Building Bazley's bound for ¹Σ⁺, ³Σ⁺ and ³Π in HeH₃³⁺ (line with spacings R, 3R/2 and R, R = 1.5 bohr)

Two electrons move in the continuum around fixed nuclei: He, H(1), H(2) and H(3) lie on a line in that order, with spacings R, 3R/2 and R, where R = 1.5. In atomic units Ĥ = h₁ + h₂ + 1/r₁₂, with h = −∇²/2 − 2/r_He − 1/r_H(1) − 1/r_H(2) − 1/r_H(3). Energies omit the nuclear repulsion, 1/1.5 + 2/1.5 + 1/2.25 + 1/3.75 + 2/3.75 + 2/5.25 ≈ 3.625. The point group is C∞v, of whose rotations about the z axis only multiples of 45° are used to sort the states. In each of the sectors ¹Σ⁺ (totally symmetric), ³Σ⁺ and ³Π (transforming like x), the levels are E₀ ≤ E₁ ≤ …, with each multiplet counted once. Which configurations carry the lower bound on E₀?

Bounds are rounded outwards (lower ones down, upper ones up). Gaps and percentages come from the printed numbers.

The states of h below −0.77 are counted by the eigenvalues above 1 of its Birman–Schwinger kernel. Expanding that in 1540 Sturmians, with a bound on the rest, shows that eigenvalue number 18 is at most 0.969, so there are only 17: 7×σ + 4×π + δ. Gaussian orbitals |i⟩ approximate those, and 4×σ + 3×π more, marked °, allow for correlation. Bounds on their residuals prove h ≥ Σ eᵢ|i⟩⟨i| − 0.77(1 − P), where P projects on all 27. These are the main ones used below, with their radius about the centre of charge, their mean inverse distance from each kind of centre (which shows where they sit) and their e:

orbital | √⟨r²⟩ | ⟨1/r_He⟩ | ⟨1/r_H(1)⟩ | ⟨1/r_H(2)⟩ | ⟨1/r_H(3)⟩ | e
1σ | 2.10 | 1.91 | 0.78 | 0.29 | 0.20 | −3.1760
2σ | 1.86 | 0.50 | 0.78 | 0.85 | 0.50 | −2.1983
3σ | 2.30 | 0.53 | 0.79 | 0.74 | 0.67 | −1.9191
1π | 2.42 | 0.55 | 0.56 | 0.34 | 0.23 | −1.4739
4σ | 3.1 | 0.36 | 0.48 | 0.62 | 0.77 | −1.3358
5σ | 3.4 | 0.51 | 0.40 | 0.33 | 0.25 | −1.2212
2π | 3.0 | 0.35 | 0.37 | 0.46 | 0.37 | −1.1715
6σ | 3.7 | 0.38 | 0.37 | 0.33 | 0.27 | −1.0133
3π | 3.9 | 0.32 | 0.35 | 0.32 | 0.32 | −0.8735
4π | 4.4 | 0.30 | 0.30 | 0.25 | 0.22 | −0.8062
8σ° | 3.0 | 0.61 | 0.83 | 0.43 | 0.31 | −0.6598
10σ° | 2.7 | 1.49 | 0.70 | 0.36 | 0.26 | −0.4951
11σ° | 3.0 | 0.92 | 0.96 | 0.43 | 0.28 | −0.3163
7π° | 3.4 | 0.77 | 0.49 | 0.35 | 0.25 | −0.2765

Without repulsion a configuration has its bare energy, the sum of its e. A state with an electron outside P is only known to lie above −3.1760 − 0.77 = −3.9460, a ceiling on every bound from these orbitals. Bazley's projection restores part of the repulsion: by Cauchy–Schwarz, 1/r₁₂ is at least the operator that is (Q r₁₂ Q)⁻¹ on a set Q of configurations and 0 elsewhere, so that replacement lowers every level. A bound is set either by an eigenvalue of the matrix inside Q or by something left outside. Q starts from the lowest configuration. Each later step adds the lowest one outside if that holds the bound down, and otherwise the one that gains most at that step. The first few give a certificate: with their bare energies D on a diagonal and a rounded matrix M ≥ Q r₁₂ Q, completing squares in D + M⁻¹ − x leaves as many negative ones as there are eigenvalues below x. That is done with the exact M⁻¹ and shown rounded, without terms under 0.0005, and rounding M and x can leave it a little below the table's row for the same configurations. The conclusions use each table's last row, and not these short certificates.

¹Σ⁺ has 11·12/2 (σ⊗σ) + 7·8/2 (π⊗π) + 1·2/2 (δ⊗δ) = 95 configurations. From above, 256 correlated Gaussians give −5.3210, which leaves 1.0310 to recover from bare (1σ)².

added to Q | its bare energy | bound set by | E₀ ≥ | recovered
(1σ)² | −3.1760 − 3.1760 = −6.3520 | Q's matrix | −5.4762 | 84.9%
1σ 5σ | −3.1760 − 1.2212 = −4.3972 | Q's matrix | −5.4634 | 86.2%
1σ 10σ° | −3.1760 − 0.4951 = −3.6711 | Q's matrix | −5.4541 | 87.1%
1σ 6σ | −3.1760 − 1.0133 = −4.1893 | Q's matrix | −5.4482 | 87.7%
1σ 11σ° | −3.1760 − 0.3163 = −3.4923 | Q's matrix | −5.4404 | 88.4%
1σ 8σ° | −3.1760 − 0.6598 = −3.8358 | Q's matrix | −5.4339 | 89.0%
2σ 3σ | −2.1983 − 1.9191 = −4.1174 | Q's matrix | −5.4296 | 89.5%
all 95 |  | Q's matrix | −5.3802 | 94.3%

For the first three, with x = −5.456:

rows of M | rows of M⁻¹, to four decimals | diagonal of D + M⁻¹ − x
1.143  −0.252  −0.142 | 0.9055  0.0926  0.0817 | 0.0095
−0.252  2.946  −0.545 | 0.0926  0.3653  0.0969 | 1.4241
−0.142  −0.545  2.190 | 0.0817  0.0969  0.4860 | 2.2709

The quadratic form is about 2.271(v₃ + 0.036v₁ + 0.043v₂)² + 1.420(v₂ + 0.063v₁)² + 0.0009v₁². Outside Q nothing is below 1σ 2σ at −5.3743, so E₀ ≥ −5.456, against the table's −5.4541.

³Σ⁺ has 11·10/2 (σ⊗σ) + 7·6/2 (π⊗π) = 76 configurations. From above, 256 correlated Gaussians give −5.0381, which leaves 0.3362 to recover from bare 1σ 2σ.

added to Q | its bare energy | bound set by | E₀ ≥ | recovered
1σ 2σ | −3.1760 − 2.1983 = −5.3743 | 1σ 3σ | −5.0951 | 83.0%
1σ 3σ | −3.1760 − 1.9191 = −5.0951 | Q's matrix | −5.0496 | 96.6%
2σ 3σ | −2.1983 − 1.9191 = −4.1174 | Q's matrix | −5.0465 | 97.5%
2σ 4σ | −2.1983 − 1.3358 = −3.5341 | Q's matrix | −5.0453 | 97.9%
2σ 8σ° | −2.1983 − 0.6598 = −2.8581 | Q's matrix | −5.0445 | 98.1%
1σ 6σ | −3.1760 − 1.0133 = −4.1893 | Q's matrix | −5.0439 | 98.3%
1σ 4σ | −3.1760 − 1.3358 = −4.5118 | Q's matrix | −5.0434 | 98.4%
all 76 |  | Q's matrix | −5.0406 | 99.3%

For the first three, with x = −5.048:

rows of M | rows of M⁻¹, to four decimals | diagonal of D + M⁻¹ − x
3.03  −1.03  −0.36 | 0.3728  0.1146  0.0317 | 0.0465
−1.03  3.27  0.29 | 0.1146  0.3435  −0.0184 | 0.2964
−0.36  0.29  3.18 | 0.0317  −0.0184  0.3197 | 1.2503

The quadratic form is about 1.250(v₃ + 0.025v₁ − 0.015v₂)² + 0.296(v₂ + 0.389v₁)² + 0.0010v₁². Outside Q nothing is below 1σ 4σ at −4.5118, so E₀ ≥ −5.048, against the table's −5.0465.

³Π has 11·7 (σ⊗π) + 7·1 (π⊗δ) = 84 configurations. From above, 256 correlated Gaussians give −4.2200, which leaves 0.4299 to recover from bare 1σ 1π.

added to Q | its bare energy | bound set by | E₀ ≥ | recovered
1σ 1π | −3.1760 − 1.4739 = −4.6499 | 1σ 2π | −4.3475 | 70.3%
1σ 2π | −3.1760 − 1.1715 = −4.3475 | Q's matrix | −4.2435 | 94.5%
1σ 4π | −3.1760 − 0.8062 = −3.9822 | Q's matrix | −4.2406 | 95.2%
1π 5σ | −1.4739 − 1.2212 = −2.6951 | Q's matrix | −4.2386 | 95.7%
1σ 7π° | −3.1760 − 0.2765 = −3.4525 | Q's matrix | −4.2367 | 96.1%
2σ 2π | −2.1983 − 1.1715 = −3.3698 | Q's matrix | −4.2355 | 96.4%
1σ 3π | −3.1760 − 0.8735 = −4.0495 | Q's matrix | −4.2344 | 96.7%
all 84 |  | Q's matrix | −4.2251 | 98.8%

For the first three, with x = −4.243:

rows of M | rows of M⁻¹, to four decimals | diagonal of D + M⁻¹ − x
2.41  −0.61  −0.43 | 0.4425  0.0752  0.0481 | 0.0356
−0.61  3.75  −0.25 | 0.0752  0.2805  0.0236 | 0.1760
−0.43  −0.25  4.35 | 0.0481  0.0236  0.2360 | 0.4968

The quadratic form is about 0.497(v₃ + 0.097v₁ + 0.047v₂)² + 0.175(v₂ + 0.417v₁)² + 0.0006v₁². Outside Q nothing is below 1σ 3π at −4.0495, so E₀ ≥ −4.243, against the table's −4.2406.

Taking out of the full Q every configuration with an orbital of one symmetry lowers the bounds by:

orbitals | ¹Σ⁺ | ³Σ⁺ | ³Π
σ | 0.9718 (to bare (1σ)²) | 0.3337 (to bare 1σ 2σ) | 0.4248 (to bare 1σ 1π)
π | 0.0200 | 0.0008 | 0.4248 (to bare 1σ 1π)
δ | under 0.0001 | unused | 0.0012

The full bounds took 22 s. In the vector that attains each (uncertified), the slack comes from the projected repulsion and from replacing h by e. Those two parts reach from the unrounded bound up to that vector's own true energy, and so need not add up to the gap to the Gaussians' upper bound. That gap is also given relative to the ionization energy (the ion's ground energy, from a separate trial function, less this level's upper bound: −3.175 + 5.321 = 2.146 for ¹Σ⁺, −3.175 + 5.038 = 1.863 for ³Σ⁺, −3.175 + 4.220 = 1.045 for ³Π).

sector | leading weights | true − projected repulsion | ⟨h₁ + h₂⟩ − bare | gap
¹Σ⁺ | (1σ)² 0.919, 1σ 2σ 0.057, 1σ 5σ 0.0077 | 0.9336 − 0.8655 = 0.0681 | 0.0059 | 0.0592 (2.8%)
³Σ⁺ | 1σ 2σ 0.853, 1σ 3σ 0.144, 2σ 3σ 0.00099 | 0.2919 − 0.2906 = 0.0013 | 0.0014 | 0.0025 (0.13%)
³Π | 1σ 1π 0.807, 1σ 2π 0.175, 1σ 4π 0.0079 | 0.3624 − 0.3580 = 0.0044 | 0.0020 | 0.0051 (0.49%)